The scattering parameter of the potential r e^(−r²) in four dimensions, ℓ = 0, bounded by its Born series

In the continuum in four dimensions, H = −∇² + g v(r) (ħ = 1, mass ½), with v(r) = r e^(−r²). At zero energy and ℓ = 0 the radial function R approaches 1 − a/r². How tightly do N Born terms confine a at g = 40 and g = −6.3, and what changes with ℓ = 1?

Bounds are rounded outwards (lower ones down, upper ones up), as is the limit on the eigenvalues x, but coefficients in formulas go to the nearest. Percentages, except shares of μ, come from the printed numbers.

In the Born series a = m₀g − m₁g² + m₂g³ − …, each order inserts v and the zero-energy Green function 1/(2 max(r, s)²) once more. Piecewise Taylor polynomials enclose these nested integrals in 0.3 s:

m₀ = ∫ r³ v dr/2 = 3√π/16 ≈ 0.3323351
m₁ ≈ 0.04238108, m₂ ≈ 0.006013294, m₃ ≈ 0.0008677956, m₄ ≈ 0.0001256474, m₅ ≈ 0.00001820484, m₆ ≈ 2.638053×10⁻⁶

These are moments of a positive measure μ on the eigenvalues x of the Birman–Schwinger kernel K = √v (−∇²)⁻¹ √v, and a = ∫ g dμ/(1 + gx). Here Tr K = √π/8 ≈ 0.22156 and Tr K² ≈ 0.022262, which exceeds each x², so 0 < x < 1/6.7. For g > −6.7, Jensen's inequality for dμ shows that 0.332335g/(1 + 0.127525g) is below a for repulsion and above it for attraction. For x dμ it gives a ≤ 0.332335g − 0.0423811g²/(1 + 0.141886g). For (1 − 6.7x)dμ, whose mean is (m₁ − 6.7m₂)/(m₀ − 6.7m₁) ≈ 0.0432395, it gives a ≥ 0.0681151g/(1 + 0.0432395g) + 0.264220g/(1 + 10g/67). With m₀m₂ − m₁² ≈ 0.00020227, m₀m₃ − m₁m₂ ≈ 0.000033549 and m₁m₃ − m₂² ≈ 6.1840×10⁻⁷, the two-point Gauss rule sharpens the first formula to (0.332335g + 0.0127401g²)/(1 + 0.165860g + 0.00305728g²). Decimals are shown rounded, while these formulas, the Born sums and the bounds use unrounded ones. The tables use such rules for N moments, fixing nodes at the ends of the range as needed (Radau, Lobatto), and gaps are relative to a as found by direct integration.

At g = 40 the series diverges, its radius being below m₀/m₁ ≈ 7.842:
N | Born sum | lower | upper | gap
1 | 13.29 | 1.90 | 13.3 | 417%
2 | −54.52 | 2.17 | 3.57 | 51%
3 | 330.3 | 2.51 | 3.14 | 23%
4 | −1891 | 2.688 | 2.97 | 10%
5 | 10980 | 2.698 | 2.746 | 1.8%
6 | −63590 | 2.7309 | 2.743 | 0.44%
7 | 368600 | 2.7311 | 2.73243 | 0.049%
Direct integration (uncertified) gives 2.73221, so the upper bound has 84% of the slack at N = 4.

At g = −6.3 the sector has no bound state, since 6.3 < 6.7:
N | Born sum | lower | upper | gap
1 | −2.094 | −35.1 | −2.0 | 158%
2 | −3.776 | −30.3 | −10.6 | 94%
3 | −5.279 | −28.5 | −17.9 | 51%
4 | −6.646 | −27.1 | −20.77 | 30%
5 | −7.893 | −22.9 | −20.958 | 9.3%
6 | −9.032 | −21.15 | −20.97048 | 0.86%
7 | −10.07 | −20.9759 | −20.970818 | 0.024%
Direct integration (uncertified) gives −20.970830, so the four-term sum misses by 68% and the Gauss rule by 0.96%.

With ℓ = 1, R approaches r − a/r³:
m₀ = ∫ r⁵ v dr/4 = 15√π/64 ≈ 0.4154189
m₁ ≈ 0.01476942, m₂ ≈ 0.0007156462, m₃ ≈ 0.00003727244
Now Tr K = √π/16 ≈ 0.11078 and Tr K² ≈ 0.0034223, so 0 < x < 1/17. For g > −17, 0.224910g/(1 + 0.0158419g) + 0.190509g/(1 + g/17) ≤ a ≤ 0.415419g − 0.0147694g²/(1 + 0.0484546g). At g = 40 that is 7.77 ≤ a ≤ 8.58, around the integrated 8.108, a gap of 10% instead of 23%. The Gauss rule (0.415419g + 0.0110194g²)/(1 + 0.0620790g + 0.000484392g²) gives a ≥ 8.042. Numerically, the largest x is 1/18.59 instead of 1/6.901, and its share of μ 57% instead of 86%.